# Selected configuration interaction with a rigorous bound on everything left out: 7 electrons in 5 orbitals of CH₃O···H···BeH with H1 1.19 Å from O and 1.51 Å from Be

The reacting complex CH₃O···H···BeH, with H1 1.19 Å from O and 1.51 Å from Be, in a straight line. Its heavy atoms lie in the xy plane. We keep 7 electrons in 5 localized ROHF/6-31G orbitals of the doublet, and freeze the other 16. Filled in the mean field: 1 = sp(O), 2 = pz(O), 3 = σ(O–H1–Be). Half filled: 4 = p(O) + sp(Be). Empty: 5 = σ*(O–H1–Be). The exchange integrals (pq|pq) listed below are rounded up, to keep the repulsion positive.

H = Σ h_pq E_pq + ½ Σ (pq|rs) (E_pq E_rs − δ_qr E_ps), where E_pq = a†_p↑ a_q↑ + a†_p↓ a_q↓. It is defined by these rounded integrals, in units of 5 millihartree, with h_pq = h_qp and (pq|rs) = (qp|rs) = (rs|pq). Any others are zero.
h11 = −883, h22 = −794, h33 = −731, h44 = −544, h55 = −469, h13 = −66, h14 = −13, h15 = −41, h34 = 155, h35 = −27, h45 = 150
(11|11) = 174, (11|22) = 144, (11|33) = 101, (11|44) = 85, (11|55) = 84, (22|22) = 152, (22|33) = 103, (22|44) = 83, (22|55) = 85, (33|33) = 121, (33|44) = 90, (33|55) = 114, (44|44) = 83, (44|55) = 87, (55|55) = 122
(12|12) = 23, (13|13) = 9, (14|14) = 10, (15|15) = 5, (23|23) = 6, (24|24) = 4, (25|25) = 3, (34|34) = 26, (35|35) = 27, (45|45) = 18
(11|13) = 4, (11|14) = 12, (11|15) = 7, (11|34) = −37, (11|35) = 15, (11|45) = −32, (22|13) = 7, (22|14) = 5, (22|15) = 8, (22|34) = −36, (22|35) = 13, (22|45) = −31, (33|13) = 10, (33|14) = −6, (33|15) = 8, (33|34) = −15, (33|35) = −14, (33|45) = −22, (44|13) = 3, (44|14) = −3, (44|15) = 3, (44|34) = −6, (44|45) = −9, (55|13) = 7, (55|14) = −7, (55|15) = 6, (55|34) = −2, (55|35) = −24, (55|45) = −16
(12|23) = 5, (12|24) = −1, (12|25) = 4, (13|14) = −7, (13|15) = 6, (13|34) = −4, (13|45) = −3, (14|15) = −5, (14|34) = −4, (14|35) = 3, (14|45) = −2, (15|34) = −4, (15|35) = 1, (15|45) = −4, (23|24) = −4, (23|25) = 3, (24|25) = −2, (34|35) = −13, (34|45) = 17, (35|45) = −1

Proved bounds are rounded outwards, and the gaps between them come from the printed numbers. Means, estimates and other approximate numbers below are rounded one at a time, so a list of them can miss its exact total in the last digit, and one that shows as zero may just be small.

Let E be the lowest energy of 7 electrons with total spin 1/2. Diagonalizing H among a few configurations gives an upper bound, and second-order perturbation theory estimates what the others add. The aim is to turn that estimate into a lower bound, without using any matrix element between two of the others. Write n1 = E_11, T12 = E_12 + E_21 and so on.

## A cheap bound that depends only on the occupations

Let δn = n − (2, 2, 2, 1, 0), and let X_pq be δn_p for p = q and T_pq for p < q. Let W = ½ Σ (pq|rs) X_pq X_rs, summed over p ≤ q and r ≤ s. Then H − W is a one-electron operator, which is h plus the mean field's Hartree potential, less its Hartree energy and the self-interaction ½ Σ (pr|rq) E_pq:
H − W = −3185 − 70.5 δn1 − 7 δn2 − 85.5 δn3 − 15.5 δn4 + 96.5 δn5 − 29 T13 + 6 T14 + 0.5 T15 − 10.5 T34 + 7 T35 − 6.5 T45
Completing the square on each T in W leaves a screened repulsion between the δn alone. Rounded, with its diagonal lowered until an exact Cholesky factorization shows that W − W′ is a sum of squares, it is
W′ = 44.5 δn1² + 45.5 δn2² + 39 δn3² + 36.5 δn4² + 39.5 δn5² + 79 δn1 δn2 + 77 δn1 δn3 + 77 δn1 δn4 + 74 δn1 δn5 + 71 δn2 δn3 + 69 δn2 δn4 + 69 δn2 δn5 + 75 δn3 δn4 + 76 δn3 δn5 + 75 δn4 δn5
Squaring a_p ± a_q and its adjoint shows that ±T_pq is at most n_p + n_q, at most 4 − n_p − n_q, and so at most 2. Bound each T in H − W by the first of these if the mean field puts fewer than two electrons in p and q, by the second if it puts more, and otherwise by 2. Then H ≥ M, where
M = −3223 − 35.5 δn1 − 7 δn2 − 46 δn3 − 5.5 δn4 + 90 δn5 + W′

From here on, write the occupations in a row, and measure energies from that of the mean-field determinant 22210, which is −3121. M is −102 there, so it is a poor bound by itself. But it is positive for most occupations, and only five of the 30 ways to occupy the orbitals with this spin have M ≤ 0:
22210: −102, 22201: −5.5, 22120: −61, 21220: −87.5, 12220: −68

## Completing the square on the coupling

Let P project on some chosen occupations, with all their spin couplings, and Q on the rest. Take an energy L below the M of all the rest, and let D = Q (M − L) Q and C = Q H P. Then
H − L = (D + C)† D⁻¹ (D + C) + Q (H − M) Q + [P (H − L) P − C† D⁻¹ C].
The first two terms are nonnegative, so E ≥ L whenever the small matrix in brackets is. That matrix is second-order perturbation theory, with M in its denominators in place of the true energies. In each round below, the matrix in brackets was checked to be positive in exact arithmetic, and the upper bound, which is the lowest eigenvalue of PHP rounded up, was checked too. We stop if the two bounds differ by less than 1 millihartree plus 12% of the upper bound's size. Start with P as the occupations just listed.

## Round 1

P has five states. The upper bound is −0.01, and the highest L that works is −19.79. The lowest eigenvector x of the matrix in brackets has its main weights of about 1.00 on 21220.
So L is now limited by a state that is unlike the mean field. What lowers it most is its coupling to 21211, whose M is 30.79 above L.
For the main occupations outside P, the table shows the length v of the part of Hx that has them, the mean energy H̄ of that part, and how much it lowers the energy of x in perturbation theory and in the bound. The table has up to ten of them, those for which its last column is largest.

| occupations | v | H̄ | M | v²/(H̄ − L) | v²/(M − L) |
| --- | --- | --- | --- | --- | --- |
| 21211 | 29.80 | 179.4 | 11 | 4.46 | 28.84 |
| 21202 | 18.00 | 324.0 | 111.5 | 0.94 | 2.47 |
| 21121 | 32.03 | 267.5 | 53 | 3.57 | 14.09 |
| 21112 | 1.41 | 409.0 | 154.5 | 0.00 | 0.01 |
| 21022 | 27.00 | 466.0 | 198.5 | 1.50 | 3.34 |
| 11221 | 7.48 | 338.0 | 56 | 0.16 | 0.74 |
| 11212 | 5.66 | 486.5 | 161.5 | 0.06 | 0.18 |
| 11122 | 1.41 | 553.5 | 202.5 | 0.00 | 0.01 |
| 01222 | 5.00 | 716.0 | 219.5 | 0.03 | 0.10 |

Summed over everything outside P, with unrounded values, the energy of x is lowered by about 10.73 in perturbation theory and by 49.78 in the bound.
In the table, the difference is largest for 21211 and 21121, so move those into P.

## Round 2

P has nine states. The upper bound is −0.01, and the highest L that works is −16.99. The lowest eigenvector x of the matrix in brackets has its main weights of about 0.98 on 22210.

| occupations | v | H̄ | M | v²/(H̄ − L) | v²/(M − L) |
| --- | --- | --- | --- | --- | --- |
| 22111 | 22.92 | 213.5 | 36.5 | 2.28 | 9.82 |
| 22021 | 13.76 | 279.0 | 79.5 | 0.64 | 1.96 |
| 22012 | 27.23 | 401.0 | 180 | 1.77 | 3.76 |
| 20221 | 2.23 | 248.0 | 53.5 | 0.02 | 0.07 |
| 20212 | 3.06 | 412.0 | 156 | 0.02 | 0.05 |
| 12211 | 5.79 | 253.6 | 33.5 | 0.12 | 0.66 |
| 12202 | 5.20 | 402.0 | 137 | 0.06 | 0.18 |
| 12121 | 11.03 | 331.2 | 73.5 | 0.35 | 1.34 |
| 02221 | 5.76 | 426.0 | 80.5 | 0.07 | 0.34 |
| 02212 | 5.46 | 592.0 | 189 | 0.05 | 0.14 |

Summed over everything outside P, with unrounded values, the energy of x is lowered by about 5.41 in perturbation theory and by 18.38 in the bound.
In the table, the difference is largest for 22111 and 22012, so move those into P.

## Round 3

P has twelve states. The upper bound is −4.21, and the highest L that works is −8.87. The lowest eigenvector x of the matrix in brackets has its main weights of about 0.96 on 22210.

| occupations | v | H̄ | M | v²/(H̄ − L) | v²/(M − L) |
| --- | --- | --- | --- | --- | --- |
| 22021 | 12.30 | 279.0 | 79.5 | 0.53 | 1.71 |
| 20221 | 1.39 | 248.0 | 53.5 | 0.01 | 0.03 |
| 20212 | 2.65 | 412.0 | 156 | 0.02 | 0.04 |
| 12211 | 9.92 | 256.4 | 33.5 | 0.37 | 2.32 |
| 12202 | 5.43 | 402.0 | 137 | 0.07 | 0.20 |
| 12121 | 11.01 | 334.6 | 73.5 | 0.35 | 1.47 |
| 12112 | 2.52 | 456.4 | 178 | 0.01 | 0.03 |
| 12022 | 2.19 | 539.0 | 220 | 0.01 | 0.02 |
| 02221 | 4.29 | 426.0 | 80.5 | 0.04 | 0.21 |
| 02212 | 5.00 | 592.0 | 189 | 0.04 | 0.13 |

Summed over everything outside P, with unrounded values, the energy of x is lowered by about 1.46 in perturbation theory and by 6.19 in the bound.
In the table, the difference is largest for 22021, 12211 and 12121, so move those into P.

## Round 4

P has 17 states. The upper bound is −5.02, and the highest L that works is −5.59. The lowest eigenvector x of the matrix in brackets has its main weights of about 0.98 on 22210.

Summed over everything outside P, with unrounded values, the energy of x is lowered by about 0.18 in perturbation theory and by 0.61 in the bound.
The two bounds are now close, so stop here.

## Result

So −3126.59 ≤ E ≤ −3126.02 is proved for this Hamiltonian. The window is 0.57 wide (about 2.8 millihartree), against the 5.02 by which the upper bound lies below the mean-field determinant. Diagonalizing in floating point gives E ≈ −3126.20, which isn't part of the proof.

# The same method for 7 electrons in 5 orbitals of CH₃O···H···BeH with H1 1.66 Å from O and 1.32 Å from Be

The reacting complex CH₃O···H···BeH, with H1 1.66 Å from O and 1.32 Å from Be, in a straight line. Its heavy atoms lie in the xy plane. We keep 7 electrons in 5 localized ROHF/6-31G orbitals of the doublet, and freeze the other 16. Filled in the mean field: 1 = s(O), 2 = pz(O), 3 = σ(H1–Be). Half filled: 4 = p(O). Empty: 5 = σ*(H1–Be). The exchange integrals (pq|pq) listed below are rounded up, to keep the repulsion positive.

H = Σ h_pq E_pq + ½ Σ (pq|rs) (E_pq E_rs − δ_qr E_ps), where E_pq = a†_p↑ a_q↑ + a†_p↓ a_q↓. It is defined by these rounded integrals, in units of 5 millihartree, with h_pq = h_qp and (pq|rs) = (qp|rs) = (rs|pq). Any others are zero.
h11 = −882, h22 = −770, h33 = −495, h44 = −753, h55 = −324, h13 = −34, h14 = −14, h15 = 26, h34 = −82, h35 = −68, h45 = 54
(11|11) = 173, (11|22) = 148, (11|33) = 59, (11|44) = 144, (11|55) = 56, (22|22) = 155, (22|33) = 56, (22|44) = 136, (22|55) = 53, (33|33) = 110, (33|44) = 62, (33|55) = 106, (44|44) = 147, (44|55) = 58, (55|55) = 111
(12|12) = 26, (13|13) = 2, (14|14) = 25, (15|15) = 2, (23|23) = 1, (24|24) = 8, (25|25) = 1, (34|34) = 8, (35|35) = 26, (45|45) = 4
(11|13) = 4, (11|14) = −2, (11|15) = −8, (11|34) = 20, (11|35) = 9, (11|45) = −15, (22|13) = 4, (22|15) = −7, (22|34) = 19, (22|35) = 8, (22|45) = −14, (33|14) = 9, (33|34) = −9, (33|35) = 22, (44|13) = 4, (44|14) = 1, (44|15) = −6, (44|34) = 20, (44|35) = 9, (44|45) = −15, (55|14) = 9, (55|15) = 1, (55|34) = −9, (55|35) = 26
(12|23) = 1, (12|24) = 1, (12|25) = −2, (13|14) = 5, (13|15) = −1, (13|34) = 2, (13|35) = 1, (13|45) = −1, (14|15) = −3, (14|35) = 3, (15|34) = −2, (15|35) = −1, (15|45) = 1, (23|24) = 2, (24|25) = −1, (34|45) = −4, (35|45) = −4

Let E be the lowest energy of 7 electrons with total spin 1/2.

## A cheap bound that depends only on the occupations

Let δn = n − (2, 2, 2, 1, 0), and let X_pq be δn_p for p = q and T_pq for p < q. Let W = ½ Σ (pq|rs) X_pq X_rs, summed over p ≤ q and r ≤ s. Then H − W is a one-electron operator, which is h plus the mean field's Hartree potential, less its Hartree energy and the self-interaction ½ Σ (pr|rq) E_pq:
H − W = −3023.5 − 92 δn1 − 11.5 δn2 − 56.5 δn3 − 18 δn4 + 92 δn5 − 16 T13 − 0.5 T14 − 6 T15 − 9 T34 − 2.5 T35 − 9.5 T45
Completing the square on each T in W leaves a screened repulsion between the δn alone. Rounded, with its diagonal lowered until an exact Cholesky factorization shows that W − W′ is a sum of squares, it is
W′ = 49.5 δn1² + 46.5 δn2² + 38 δn3² + 39.5 δn4² + 35.5 δn5² + 82 δn1 δn2 + 69 δn1 δn3 + 78 δn1 δn4 + 70 δn1 δn5 + 67 δn2 δn3 + 74 δn2 δn4 + 66 δn2 δn5 + 74 δn3 δn4 + 72 δn3 δn5 + 70 δn4 δn5
Squaring a_p ± a_q and its adjoint shows that ±T_pq is at most n_p + n_q, at most 4 − n_p − n_q, and so at most 2. Bound each T in H − W by the first of these if the mean field puts fewer than two electrons in p and q, by the second if it puts more, and otherwise by 2. Then H ≥ M, where
M = −3059.5 − 75.5 δn1 − 11.5 δn2 − 31.5 δn3 − 18 δn4 + 82.5 δn5 + W′

From here on, write the occupations in a row, and measure energies from that of the mean-field determinant 22210, which is −2972. M is −87.5 there, so it is a poor bound by itself. But it is positive for most occupations, and only four of the 30 ways to occupy the orbitals with this spin have M ≤ 0:
22210: −87.5, 22120: −70.5, 21220: −82, 12220: −19

## Completing the square on the coupling

In each round below, the matrix in brackets was checked to be positive in exact arithmetic, and the upper bound, which is the lowest eigenvalue of PHP rounded up, was checked too. Start with P as the occupations just listed.

## Round 1

P has four states. The upper bound is 0.00, and the highest L that works is −5.86. The lowest eigenvector x of the matrix in brackets has its main weights of about 1.00 on 22210.

| occupations | v | H̄ | M | v²/(H̄ − L) | v²/(M − L) |
| --- | --- | --- | --- | --- | --- |
| 22111 | 5.57 | 138.7 | 28 | 0.21 | 0.92 |
| 22102 | 3.85 | 347.0 | 136.5 | 0.04 | 0.10 |
| 22012 | 25.84 | 315.0 | 146.5 | 2.08 | 4.38 |
| 20221 | 1.01 | 216.0 | 51 | 0.00 | 0.02 |
| 20212 | 1.00 | 526.0 | 164.5 | 0.00 | 0.01 |
| 12211 | 1.46 | 273.6 | 85.5 | 0.01 | 0.02 |
| 12121 | 6.39 | 268.0 | 91.5 | 0.15 | 0.42 |
| 12112 | 1.37 | 433.2 | 199 | 0.00 | 0.01 |
| 02221 | 2.97 | 409.0 | 175 | 0.02 | 0.05 |
| 02212 | 1.99 | 713.0 | 288.5 | 0.01 | 0.01 |

Summed over everything outside P, with unrounded values, the energy of x is lowered by about 2.53 in perturbation theory and by 5.95 in the bound.
In the table, the difference is largest for 22111 and 22012, so move those into P.

## Round 2

P has seven states. The upper bound is −2.33, and the highest L that works is −3.31. The lowest eigenvector x of the matrix in brackets has its main weights of about 0.99 on 22210.

| occupations | v | H̄ | M | v²/(H̄ − L) | v²/(M − L) |
| --- | --- | --- | --- | --- | --- |
| 22201 | 2.72 | 187.0 | 18 | 0.04 | 0.35 |
| 22102 | 6.06 | 347.0 | 136.5 | 0.10 | 0.26 |
| 22021 | 0.76 | 234.0 | 45 | 0.00 | 0.01 |
| 20221 | 0.81 | 216.0 | 51 | 0.00 | 0.01 |
| 20212 | 0.91 | 526.0 | 164.5 | 0.00 | 0.00 |
| 12211 | 1.98 | 302.9 | 85.5 | 0.01 | 0.04 |
| 12121 | 5.88 | 268.2 | 91.5 | 0.13 | 0.36 |
| 12112 | 3.58 | 432.8 | 199 | 0.03 | 0.06 |
| 02221 | 2.50 | 409.0 | 175 | 0.02 | 0.04 |
| 02212 | 1.80 | 713.0 | 288.5 | 0.00 | 0.01 |

Summed over everything outside P, with unrounded values, the energy of x is lowered by about 0.34 in perturbation theory and by 1.16 in the bound.
In the table, the difference is largest for 22201, 22102 and 12121, so move those into P.

## Round 3

P has eleven states. The upper bound is −2.57, and the highest L that works is −2.79. The lowest eigenvector x of the matrix in brackets has its main weights of about 0.99 on 22210.

Summed over everything outside P, with unrounded values, the energy of x is lowered by about 0.08 in perturbation theory and by 0.22 in the bound.
The two bounds are now close, so stop here.

## Result

So −2974.79 ≤ E ≤ −2974.57 is proved for this Hamiltonian. The window is 0.22 wide (about 1.1 millihartree), against the 2.57 by which the upper bound lies below the mean-field determinant. Diagonalizing in floating point gives E ≈ −2974.65, which isn't part of the proof.

# The same method for 7 electrons in 5 orbitals of CH₃O···H···BeH with H1 2.25 Å from O and 1.29 Å from Be

The reacting complex CH₃O···H···BeH, with H1 2.25 Å from O and 1.29 Å from Be, in a straight line. Its heavy atoms lie in the xy plane. We keep 7 electrons in 5 localized ROHF/6-31G orbitals of the doublet, and freeze the other 16. Filled in the mean field: 1 = s(O), 2 = pz(O), 3 = σ(H1–Be). Half filled: 4 = p(O). Empty: 5 = σ*(H1–Be). The exchange integrals (pq|pq) listed below are rounded up, to keep the repulsion positive.

H = Σ h_pq E_pq + ½ Σ (pq|rs) (E_pq E_rs − δ_qr E_ps), where E_pq = a†_p↑ a_q↑ + a†_p↓ a_q↓. It is defined by these rounded integrals, in units of 10 millihartree, with h_pq = h_qp and (pq|rs) = (qp|rs) = (rs|pq). Any others are zero.
h11 = −429, h22 = −374, h33 = −211, h44 = −373, h55 = −129, h13 = −6, h14 = −5, h15 = 4, h34 = −14, h35 = −28, h45 = 9
(11|11) = 87, (11|22) = 74, (11|33) = 22, (11|44) = 74, (11|55) = 21, (22|22) = 78, (22|33) = 21, (22|44) = 70, (22|55) = 20, (33|33) = 56, (33|44) = 22, (33|55) = 53, (44|44) = 78, (44|55) = 21, (55|55) = 54
(12|12) = 13, (13|13) = 1, (14|14) = 13, (15|15) = 1, (24|24) = 4, (34|34) = 1, (35|35) = 13, (45|45) = 1
(11|13) = 1, (11|15) = −1, (11|34) = 4, (11|35) = 4, (11|45) = −3, (22|13) = 1, (22|15) = −1, (22|34) = 3, (22|35) = 3, (22|45) = −2, (33|13) = −1, (33|14) = 3, (33|34) = −3, (33|35) = 11, (44|13) = 1, (44|15) = −1, (44|34) = 4, (44|35) = 4, (44|45) = −3, (55|13) = −1, (55|14) = 3, (55|34) = −2, (55|35) = 12
(13|14) = 1, (14|35) = 1, (35|45) = −1

Let E be the lowest energy of 7 electrons with total spin 1/2.

## A cheap bound that depends only on the occupations

Let δn = n − (2, 2, 2, 1, 0), and let X_pq be δn_p for p = q and T_pq for p < q. Let W = ½ Σ (pq|rs) X_pq X_rs, summed over p ≤ q and r ≤ s. Then H − W is a one-electron operator, which is h plus the mean field's Hartree potential, less its Hartree energy and the self-interaction ½ Σ (pr|rq) E_pq:
H − W = −1449.5 − 46.5 δn1 − 5.5 δn2 − 26.5 δn3 − 11.5 δn4 + 45.5 δn5 − 3 T13 + T14 − 0.5 T15 − 2.5 T34 + 0.5 T35 − 2.5 T45
Completing the square on each T in W leaves a screened repulsion between the δn alone. Rounded, with its diagonal lowered until an exact Cholesky factorization shows that W − W′ is a sum of squares, it is
W′ = 29.5 δn1² + 31 δn2² + 17 δn3² + 25 δn4² + 17.5 δn5² + 54 δn1 δn2 + 34 δn1 δn3 + 47 δn1 δn4 + 29 δn1 δn5 + 30 δn2 δn3 + 50 δn2 δn4 + 26 δn2 δn5 + 34 δn3 δn4 + 34 δn3 δn5 + 29 δn4 δn5
Squaring a_p ± a_q and its adjoint shows that ±T_pq is at most n_p + n_q, at most 4 − n_p − n_q, and so at most 2. Bound each T in H − W by the first of these if the mean field puts fewer than two electrons in p and q, by the second if it puts more, and otherwise by 2. Then H ≥ M, where
M = −1457.5 − 42.5 δn1 − 5.5 δn2 − 21 δn3 − 10.5 δn4 + 43 δn5 + W′

From here on, write the occupations in a row, and measure energies from that of the mean-field determinant 22210, which is −1426. M is −31.5 there, so it is a poor bound by itself. But it is positive for most occupations, and only three of the 30 ways to occupy the orbitals with this spin have M ≤ 0:
22210: −31.5, 22120: −13, 21220: −30.5

## Completing the square on the coupling

In each round below, the matrix in brackets was checked to be positive in exact arithmetic, and the upper bound, which is the lowest eigenvalue of PHP rounded up, was checked too. Start with P as the occupations just listed.

## Round 1

P has three states. The upper bound is 0.00, and the highest L that works is −1.91. The lowest eigenvector x of the matrix in brackets has its main weights of about 1.00 on 22210.

| occupations | v | H̄ | M | v²/(H̄ − L) | v²/(M − L) |
| --- | --- | --- | --- | --- | --- |
| 22201 | 1.00 | 104.0 | 35.5 | 0.01 | 0.03 |
| 22111 | 1.42 | 87.0 | 33 | 0.02 | 0.06 |
| 22102 | 1.00 | 180.0 | 106 | 0.01 | 0.01 |
| 22021 | 0.00 | 122.0 | 46.5 | 0.00 | 0.00 |
| 22012 | 13.00 | 152.0 | 98.5 | 1.10 | 1.68 |
| 12220 | 1.00 | 48.0 | 8 | 0.02 | 0.10 |
| 12121 | 1.41 | 135.0 | 72.5 | 0.01 | 0.03 |
| 02212 | 1.00 | 383.0 | 211.5 | 0.00 | 0.00 |
| 02122 | 0.00 | 285.0 | 194 | 0.00 | 0.00 |

Summed over everything outside P, with unrounded values, the energy of x is lowered by about 1.17 in perturbation theory and by 1.91 in the bound.
In the table, the difference is largest for 22012, so move that into P.

## Round 2

P has four states. The upper bound is −1.10, and the highest L that works is −1.33. The lowest eigenvector x of the matrix in brackets has its main weights of about 0.99 on 22210.

Summed over everything outside P, with unrounded values, the energy of x is lowered by about 0.07 in perturbation theory and by 0.22 in the bound.
The two bounds are now close, so stop here.

## Result

So −1427.33 ≤ E ≤ −1427.10 is proved for this Hamiltonian. The window is 0.23 wide (about 2.3 millihartree), against the 1.1 by which the upper bound lies below the mean-field determinant. Diagonalizing in floating point gives E ≈ −1427.17, which isn't part of the proof.